Rotating before bounding: eight Pauli strings on four qubits

Each site has a spin ½ with Pauli matrices X, Y, Z, and a string is a product of these. Enclose the lowest eigenvalue E₀ of
  (a) H = X₂ − 2Z₂ + X₁Y₂ − X₁X₄ + X₁Z₄ − X₂X₃ − 2Y₃Y₄ − 2Y₁X₃X₄
  (b) H = −X₂ − Z₂ + 2X₁Y₂ + 2X₁X₄ − X₁Z₄ + 2X₂X₃ − 2Y₃Y₄ + 2Y₁X₃X₄
  (c) H = 2X₂ − Z₂ + 3X₁Y₂ + X₁X₄ − 3X₁Z₄ + 3X₂X₃ + Y₃Y₄ + 3Y₁X₃X₄

Bounds, including intermediate ones, are rounded outwards (lower ones down, upper ones up). Percentages come from the rounded numbers as printed.

(a) A sum Σ aP of mutually anticommuting strings squares to Σ a², so it is at least −√(Σ a²). Splitting the terms into such groups,
  −2Z₂ + X₁Y₂ − X₂X₃ ≥ −√(4 + 1 + 1) = −√6
  −X₁X₄ + X₁Z₄ − 2Y₃Y₄ ≥ −√(1 + 1 + 4) = −√6
  X₂ − 2Y₁X₃X₄ ≥ −3 (term by term)
and E₀ ≥ −3 − 2√6 ≥ −7.8990.

A unitary U = exp(iθG/2) keeps the spectrum but changes this bound, so G and θ can be chosen to improve it. A string P that anticommutes with G becomes U†PU = cP + i·sPG, where c = cos θ and s = sin θ. G = Y₂ with c = 0.96, s = 0.28 sends
  X₂ → 0.96X₂ − 0.28Z₂, −2Z₂ → −1.92Z₂ − 0.56X₂, −X₂X₃ → −0.96X₂X₃ + 0.28Z₂X₃
and gives H′ = 0.4X₂ − 2.2Z₂ + X₁Y₂ − X₁X₄ + X₁Z₄ − 0.96X₂X₃ + 0.28Z₂X₃ − 2Y₃Y₄ − 2Y₁X₃X₄.

Grouping again,
  0.4X₂ + 0.28Z₂X₃ ≥ −0.489
  −2.2Z₂ + X₁Y₂ − 0.96X₂X₃ ≥ −2.601
  −X₁X₄ + X₁Z₄ − 2Y₃Y₄ ≥ −2.45
  −2Y₁X₃X₄ ≥ −2
so E₀ ≥ −7.54.

For an upper bound, use the original H and take these blocks side by side (unnormalized, with Z = 1 on ↑):
  6|↑↑↑⟩ − 6i|↑↑↓⟩ + (−3 − 4i)|↑↓↑⟩ + (−4 + 3i)|↑↓↓⟩ + (−3 − 5i)|↓↑↑⟩ + (5 − 3i)|↓↑↓⟩ + (5 + i)|↓↓↑⟩ + (−1 + 5i)|↓↓↓⟩ on sites 1, 3 and 4, with ⟨X₁⟩ = 0, ⟨X₃⟩ = −76/121, ⟨X₁X₄⟩ = 26/121, ⟨X₁Z₄⟩ = −74/121, ⟨Y₃Y₄⟩ = 92/121, ⟨Y₁X₃X₄⟩ = 118/121
  3|↑⟩ − |↓⟩ on site 2, with ⟨X₂⟩ = −3/5, ⟨Y₂⟩ = 0, ⟨Z₂⟩ = 4/5
A term's mean is the product of its parts' means in the blocks. This gives ⟨H⟩ = −3/5 − 2·(4/5) − 26/121 − 74/121 − (−3/5)·(−76/121) − 2·(92/121) − 2·(118/121) = −4159/605 ≤ −6.8743.

Hence −7.54 ≤ E₀ ≤ −6.8743, a gap of 9.7% of the trial energy's depth below the spectrum's mean (at 0). Numerically (uncertified) E₀ ≈ −7.0371, so the lower bound has 76% of the slack.

(b) Grouping the terms,
  −Z₂ + 2X₁Y₂ + 2X₂X₃ ≥ −√(1 + 4 + 4) = −3
  2X₁X₄ − X₁Z₄ − 2Y₃Y₄ ≥ −√(4 + 1 + 4) = −3
  −X₂ + 2Y₁X₃X₄ ≥ −3 (term by term)
and E₀ ≥ −9.

G = X₂Z₃Y₄ with c = 0.6, s = 0.8 sends
  −Z₂ → −0.6Z₂ + 0.8Y₂Z₃Y₄, 2X₁Y₂ → 1.2X₁Y₂ + 1.6X₁Z₂Z₃Y₄, 2X₁X₄ → 1.2X₁X₄ − 1.6X₁X₂Z₃Z₄, −X₁Z₄ → −0.6X₁Z₄ − 0.8X₁X₂Z₃X₄, 2X₂X₃ → 1.2X₂X₃ + 1.6Y₃Y₄, −2Y₃Y₄ → −1.2Y₃Y₄ + 1.6X₂X₃
and gives H′ = −X₂ − 0.6Z₂ + 0.8Y₂Z₃Y₄ + 1.2X₁Y₂ + 1.6X₁Z₂Z₃Y₄ + 1.2X₁X₄ − 1.6X₁X₂Z₃Z₄ − 0.6X₁Z₄ − 0.8X₁X₂Z₃X₄ + 2.8X₂X₃ + 0.4Y₃Y₄ + 2Y₁X₃X₄.

Grouping again,
  −X₂ + 0.8Y₂Z₃Y₄ ≥ −1.281
  −0.6Z₂ + 1.2X₁Y₂ + 2.8X₂X₃ − 0.8X₁X₂Z₃X₄ − 1.6X₁X₂Z₃Z₄ ≥ −3.584
  1.2X₁X₄ + 2Y₁X₃X₄ + 1.6X₁Z₂Z₃Y₄ ≥ −2.829
  −0.6X₁Z₄ + 0.4Y₃Y₄ ≥ −0.722
so E₀ ≥ −8.416.

For an upper bound, use the original H and start from the state with X₂ = Y₁X₄ = X₁Z₄ = 1, X₃ = −1. Apply U in turn for
  G = Y₄, c₁ = 4/5, s₁ = 3/5
  G = X₂Z₃Y₄, c₂ = 15/17, s₂ = 8/17
  G = X₁Z₂, c₃ = 12/13, s₃ = 5/13
  G = Y₂, c₄ = 12/13, s₄ = 5/13
Only products of the fixed strings have nonzero means in the starting state, so ⟨X₂⟩ = c₃c₄ = 144/169, ⟨Z₂⟩ = c₃s₄ = 60/169, ⟨X₁Y₂⟩ = −s₃ = −5/13, ⟨X₁X₄⟩ = −s₁c₂ = −9/17, ⟨X₁Z₄⟩ = c₁c₂ = 12/17, ⟨X₂X₃⟩ = −c₂c₃c₄ = −2160/2873, ⟨Y₃Y₄⟩ = s₂ = 8/17, ⟨Y₁X₃X₄⟩ = −c₁c₃ = −48/65. This gives ⟨H⟩ = −144/169 − 60/169 + 2·(−5/13) + 2·(−9/17) − 12/17 + 2·(−2160/2873) − 2·(8/17) + 2·(−48/65) ≤ −7.6627.

Hence −8.416 ≤ E₀ ≤ −7.6627, a gap of 9.8% of the trial energy's depth below the spectrum's mean (at 0). Numerically E₀ ≈ −7.7658, so the lower bound has 86% of the slack.

(c) Grouping the terms,
  −Z₂ + 3X₁Y₂ + 3X₂X₃ ≥ −√(1 + 9 + 9) = −√19
  X₁X₄ − 3X₁Z₄ + Y₃Y₄ ≥ −√(1 + 9 + 1) = −√11
  2X₂ + 3Y₁X₃X₄ ≥ −5 (term by term)
and E₀ ≥ −5 − √11 − √19 ≥ −12.6756.

G = Z₁Y₂X₃X₄ with c = 0.6, s = 0.8 sends
  2X₂ → 1.2X₂ − 1.6Z₁Z₂X₃X₄, −Z₂ → −0.6Z₂ − 0.8Z₁X₂X₃X₄, 3X₁Y₂ → 1.8X₁Y₂ + 2.4Y₁X₃X₄, X₁X₄ → 0.6X₁X₄ + 0.8Y₁Y₂X₃, 3X₂X₃ → 1.8X₂X₃ − 2.4Z₁Z₂X₄, 3Y₁X₃X₄ → 1.8Y₁X₃X₄ − 2.4X₁Y₂
and gives H′ = 1.2X₂ − 1.6Z₁Z₂X₃X₄ − 0.6Z₂ − 0.8Z₁X₂X₃X₄ − 0.6X₁Y₂ + 4.2Y₁X₃X₄ + 0.6X₁X₄ + 0.8Y₁Y₂X₃ − 3X₁Z₄ + 1.8X₂X₃ − 2.4Z₁Z₂X₄ + Y₃Y₄.

Grouping again,
  1.2X₂ − 0.6Z₂ − 0.6X₁Y₂ ≥ −1.47
  1.8X₂X₃ − 1.6Z₁Z₂X₃X₄ ≥ −2.409
  0.8Y₁Y₂X₃ − 3X₁Z₄ + Y₃Y₄ ≥ −3.262
  0.6X₁X₄ − 2.4Z₁Z₂X₄ + 4.2Y₁X₃X₄ − 0.8Z₁X₂X₃X₄ ≥ −4.94
so E₀ ≥ −12.081.

For an upper bound, use the original H and start from the state with X₂ = Y₁X₄ = −1, X₃ = X₁Z₄ = 1. Apply U for
  G = X₁Z₂, c₁ = 12/13, s₁ = −5/13
Then ⟨X₂⟩ = ⟨X₂X₃⟩ = ⟨Y₁X₃X₄⟩ = −c₁ = −12/13, ⟨Z₂⟩ = ⟨X₁X₄⟩ = ⟨Y₃Y₄⟩ = 0, ⟨X₁Y₂⟩ = s₁ = −5/13, ⟨X₁Z₄⟩ = 1. This gives ⟨H⟩ = 2·(−12/13) + 3·(−5/13) − 3 + 3·(−12/13) + 3·(−12/13) = −150/13 ≤ −11.5384.

Hence −12.081 ≤ E₀ ≤ −11.5384, a gap of 4.7% of the trial energy's depth below the spectrum's mean (at 0). Numerically E₀ ≈ −11.8115, so the upper bound has 50% of the slack.